Density-matrix bounds for peroxynitrous acid (HOONO) as it twists about N–O2, (6e, 6o)

The model geometry is planar Cs, with these bond lengths in Å: O1–O2 1.42; N–O2 1.36; N–O3 1.17; O1–H 0.97. Angles: N–O2–O1 112°, O3–N–O2 116°, H–O1–O2 98°. Dihedrals: O3–N–O2–O1 0°, N–O2–O1–H 180°. From there the two halves turn rigidly about N–O2, until the dihedral O1–O2–N–O3 is θ = 0°, 30°, 60°, 90°, 120°, 150° and 180°. At each point H is the Coulomb Hamiltonian of 6 electrons in the 6 natural orbitals of a singlet CASSCF/cc-pVDZ solution, with 13 inner orbitals kept full. This finite model is defined by its integrals in double precision, and its lower bounds say nothing about the continuum.

Orbitals at 0° (main atomic weights):
1: σ(N–O2); O2 2p 55%, N 2p 35%
2: σ(O1–O2); O1/O2 2p 97%
3: π(N–O3); O3 2p 60%, N 2p 37%
4: π*(N–O3); N 2p 54%, O3 2p 39%
5: σ*(O1–O2); O1 2p 45%, O2 2p 38%
6: σ*(N–O2); N 2p 41%, O2 2p 32%

E(θ) is H's lowest singlet eigenvalue, in millihartree (mEh) from −279.415 hartree. The correlation energy will mean its depth below the restricted Hartree–Fock solution of H that is reached from Φ, the closed-shell determinant of these orbitals with most weight in that state. How do the lower bounds hold up along this path, and do MP2 or coupled cluster fall below them?

Energy bounds are rounded outwards (lower ones down, upper ones up), and MP2, CCSD and CCSD(T) energies towards E. The bounds' gaps, and the percentages that follow, come from the printed numbers.

⟨H⟩ is linear in the one- and two-electron density matrices (the moments), so its minimum under conditions that every state obeys is a lower bound, here certified in interval arithmetic. The minimizing moments are called the optimum. With annihilators a, occupations n = a†a and their total N, ⟨B†B⟩ ≥ 0 for any linear combination B of monomials aa (D), a†a† (Q) or a†a (G). For aaa (T1) or a†aa (T2), the three-electron terms cancel in ⟨B†B + BB†⟩ ≥ 0. The moments are spin-invariant, and obey the sum rules ⟨X(N − 6)⟩ = ⟨XS_z⟩ = 0 for X = 1 or a†a.

Full CI gives the trial state Ψ, which is numerically exact, so the gaps below are the lower bounds' own slack.
θ | natural occupations | weight of Φ | correlation energy | E ≤
0° | 1.97 1.94 1.91 0.09 0.06 0.03 | 0.91 | 121 | −121.485
30° | 1.97 1.94 1.90 0.10 0.06 0.03 | 0.91 | 123 | −117.105
60° | 1.97 1.94 1.90 0.10 0.06 0.03 | 0.90 | 126 | −107.210
90° | 1.97 1.94 1.89 0.11 0.06 0.03 | 0.90 | 128 | −100.173
120° | 1.97 1.94 1.90 0.10 0.06 0.03 | 0.90 | 126 | −102.449
150° | 1.97 1.94 1.90 0.10 0.06 0.03 | 0.91 | 123 | −109.441
180° | 1.97 1.94 1.91 0.09 0.06 0.03 | 0.91 | 122 | −112.835

Lower bounds, with each gap as a share of the correlation energy:
θ | DQ | DQG | DQG+T1 | DQG+T1+T2
0° | −486 (301%) | −125.64 (3.4%) | −122.592 (0.91%) | −121.661 (0.15%)
30° | −493 (306%) | −121.87 (3.9%) | −118.281 (0.96%) | −117.296 (0.16%)
60° | −518 (326%) | −113.64 (5.1%) | −108.656 (1.1%) | −107.442 (0.18%)
90° | −537 (341%) | −108.00 (6.1%) | −101.821 (1.3%) | −100.432 (0.20%)
120° | −519 (331%) | −109.47 (5.6%) | −103.920 (1.2%) | −102.679 (0.18%)
150° | −481 (302%) | −114.47 (4.1%) | −110.527 (0.88%) | −109.613 (0.14%)
180° | −465 (289%) | −116.99 (3.4%) | −113.799 (0.79%) | −112.975 (0.11%)
mean seconds | 0.1 | 0.3 | 0.6 | 2.9

Next is the DQG optimum, uncertified. An eigenvalue is the least value of a condition's mean square over B with coefficients of norm 1 (– if above −10⁻⁵).
θ | DQG gap | largest difference from Ψ's occupations | T1 eigenvalue | T2 eigenvalue | gap closed by T1
0° | 4.155 | 0.0034 | −0.0053 | −0.011 | 73%
30° | 4.765 | 0.0042 | −0.0059 | −0.011 | 75%
60° | 6.43 | 0.0057 | −0.0071 | −0.011 | 78%
90° | 7.827 | 0.0066 | −0.0082 | −0.011 | 79%
120° | 7.021 | 0.0060 | −0.0074 | −0.010 | 79%
150° | 5.029 | 0.0045 | −0.0056 | −0.0089 | 78%
180° | 4.155 | 0.0035 | −0.0046 | −0.0077 | 77%

At 0°, Ψ has the leading weights |222000⟩ 0.910, |220200⟩ 0.044, |202020⟩ 0.026 (digits are occupations of that point's natural orbitals, in order). The DQG optimum violates T1, for example on orbitals 1 [σ(N–O2)], 3 [π(N–O3)], 4 [π*(N–O3)] and 6 [σ*(N–O2)]. Take B₁ = a₆↓a₆↑a₃↑ and B₂ = a₆↑a₄↓a₁↑ (braces are anticommutators).
rounded mean of | Ψ | DQG
{B₁†, B₁} = n₃↑n₆↑n₆↓ + (1−n₃↑)(1−n₆↑)(1−n₆↓) = 1 − n₃↑ − n₆↑ − n₆↓ + n₃↑n₆↑ + n₃↑n₆↓ + n₆↑n₆↓ | 0.0572 | 0.0547
{B₂†, B₂} = n₁↑n₄↓n₆↑ + (1−n₁↑)(1−n₄↓)(1−n₆↑) | 0.0011 | −0.0003
{B₁†, B₂} = −[n₆↑ + (1−n₆↑)]a†₃↑a†₆↓a₄↓a₁↑ = −a†₃↑a†₆↓a₄↓a₁↑ | 0.0028 | 0.0082
The last column's −0.0003 for B₂ is already impossible, and the cross term makes it worse. For B = B₁ − 4B₂, ⟨B†B + BB†⟩ = 0.0547 − 16×0.0003 − 8×0.0082 = −0.0157, against 0.0524 in Ψ. Alone, this 2×2 block gives E ≥ −125.57, closing 1.7% of the gap.

That optimum also violates T2, for example on orbitals 1 [σ(N–O2)], 3 [π(N–O3)] and 6 [σ*(N–O2)]. Take B₁ = a†₁↓a₆↑a₃↑ and B₂ = a†₃↓a₆↑a₁↑.
rounded mean of | Ψ | DQG
{B₁†, B₁} = (1−n₁↓)n₃↑n₆↑ + n₁↓(1−n₃↑)(1−n₆↑) = n₁↓ − n₁↓n₃↑ − n₁↓n₆↑ + n₃↑n₆↑ | 0.0576 | 0.0537
{B₂†, B₂} = n₁↑(1−n₃↓)n₆↑ + (1−n₁↑)n₃↓(1−n₆↑) | 0.0010 | −0.0005
{B₁†, B₂} = −[n₆↑ + (1−n₆↑)]a†₃↑a†₃↓a₁↓a₁↑ = −a†₃↑a†₃↓a₁↓a₁↑ | −0.0012 | −0.0084
The last column's −0.0005 for B₂ is already impossible, and the cross term makes it worse. For B = B₁ + 4B₂, ⟨B†B + BB†⟩ = 0.0537 − 16×0.0005 − 8×0.0084 = −0.0215, against 0.0640 in Ψ. Alone, this 2×2 block gives E ≥ −125.57, closing 1.7% of the gap.

At 90°, where the DQG gap is largest in mEh, Ψ has the leading weights |222000⟩ 0.902, |220200⟩ 0.047, |202020⟩ 0.019. The DQG optimum violates T2, for example on orbitals 1 [σ(N–O2)], 2 [σ(O1–O2)] and 6 [σ*(N–O2)]. Take B₁ = a†₂↓a₆↑a₁↑ and B₂ = a†₁↓a₆↑a₁↑.
rounded mean of | Ψ | DQG
{B₁†, B₁} = n₁↑(1−n₂↓)n₆↑ + (1−n₁↑)n₂↓(1−n₆↑) = n₂↓ − n₁↑n₂↓ + n₁↑n₆↑ − n₂↓n₆↑ | 0.0018 | 0.0010
{B₂†, B₂} = n₁↑(1−n₁↓)n₆↑ + (1−n₁↑)n₁↓(1−n₆↑) | 0.0011 | 0.0007
{B₁†, B₂} = −[n₁↑n₆↑ − (1−n₁↑)(1−n₆↑)]a†₁↓a₂↓ = (1 − n₁↑ − n₆↑)a†₁↓a₂↓ | 0.0009 | 0.0021
In the last column the cross term's size exceeds the Cauchy–Schwarz limit √(0.0010×0.0007) = 0.0008. For B = B₁ − B₂, ⟨B†B + BB†⟩ = 0.0010 + 0.0007 − 2×0.0021 = −0.0025, against 0.0011 in Ψ. Alone, this 2×2 block gives E ≥ −107.91, closing 1.1% of the gap.

That optimum also violates T1, for example on orbitals 1 [σ(N–O2)], 5 [σ*(O1–O2)] and 6 [σ*(N–O2)]. Take B₁ = a₆↑a₅↑a₁↓ and B₂ = a₆↑a₅↓a₁↑.
rounded mean of | Ψ | DQG
{B₁†, B₁} = n₁↓n₅↑n₆↑ + (1−n₁↓)(1−n₅↑)(1−n₆↑) = 1 − n₁↓ − n₅↑ − n₆↑ + n₁↓n₅↑ + n₁↓n₆↑ + n₅↑n₆↑ | 0.0017 | 0.0003
{B₂†, B₂} = n₁↑n₅↓n₆↑ + (1−n₁↑)(1−n₅↓)(1−n₆↑) | 0.0017 | −0.0002
{B₁†, B₂} = [n₆↑ + (1−n₆↑)]a†₁↓a†₅↑a₅↓a₁↑ = a†₁↓a†₅↑a₅↓a₁↑ | 0.0005 | 0.0019
The last column's −0.0002 for B₂ is already impossible, and the cross term makes it worse. For B = B₁ − B₂, ⟨B†B + BB†⟩ = 0.0003 − 0.0002 − 2×0.0019 = −0.0037, against 0.0024 in Ψ. Alone, this 2×2 block gives E ≥ −107.95, closing 0.6% of the gap.

At 180°, Ψ has the leading weights |222000⟩ 0.909, |220200⟩ 0.044, |202020⟩ 0.026. The DQG optimum violates T2, for example on orbitals 1 [σ(N–O2)], 2 [σ(O1–O2)] and 6 [σ*(N–O2)]. Take B₁ = a†₂↓a₆↓a₂↑ and B₂ = a†₂↓a₆↓a₁↑.
rounded mean of | Ψ | DQG
{B₁†, B₁} = n₂↑(1−n₂↓)n₆↓ + (1−n₂↑)n₂↓(1−n₆↓) = n₂↓ − n₂↑n₂↓ + n₂↑n₆↓ − n₂↓n₆↓ | 0.0015 | 0.0002
{B₂†, B₂} = n₁↑(1−n₂↓)n₆↓ + (1−n₁↑)n₂↓(1−n₆↓) | 0.0019 | −0.0001
{B₁†, B₂} = [(1−n₂↓)n₆↓ − n₂↓(1−n₆↓)]a†₂↑a₁↑ = −(n₂↓ − n₆↓)a†₂↑a₁↑ | 0.0006 | 0.0020
The last column's −0.0001 for B₂ is already impossible, and the cross term makes it worse. For B = B₁ − B₂, ⟨B†B + BB†⟩ = 0.0002 − 0.0001 − 2×0.0020 = −0.0039, against 0.0022 in Ψ. Alone, this 2×2 block, the better of two tried, gives E ≥ −116.84, closing 3.6% of the gap.

MP2, CCSD (iterated from the CISD amplitudes) and CCSD(T) are floating-point values for the same H, on the restricted Hartree–Fock solution that Φ relaxes to.
θ | HOMO–LUMO gap (hartree) | MP2 | CCSD | CCSD(T)
0° | 0.80 | −80.8 | −121.13 | −121.312
30° | 0.79 | −75.5 | −116.67 | −116.910
60° | 0.76 | −64.1 | −106.59 | −106.95
90° | 0.75 | −56.3 | −99.46 | −99.89
120° | 0.76 | −59.1 | −101.87 | −102.21
150° | 0.79 | −67.1 | −109.09 | −109.268
180° | 0.80 | −71.1 | −112.59 | −112.703
All the values shown lie above the upper bounds, and so above E.

One point's lower bound and another's upper bound enclose E(90°) − E(0°), which the trial energies put at 21.312.
conditions | at least | at most | width over that
DQG | −108.00 − (−121.485) = 13.485 | −100.173 − (−125.64) = 25.467 | 56%
DQG+T1 | −101.821 − (−121.485) = 19.664 | −100.173 − (−122.592) = 22.419 | 13%
DQG+T1+T2 | −100.432 − (−121.485) = 21.053 | −100.173 − (−121.661) = 21.488 | 2.0%
DQG+T1 proves that 0° is the lowest of these points in this orbital space, whereas DQG cannot rule out 30°.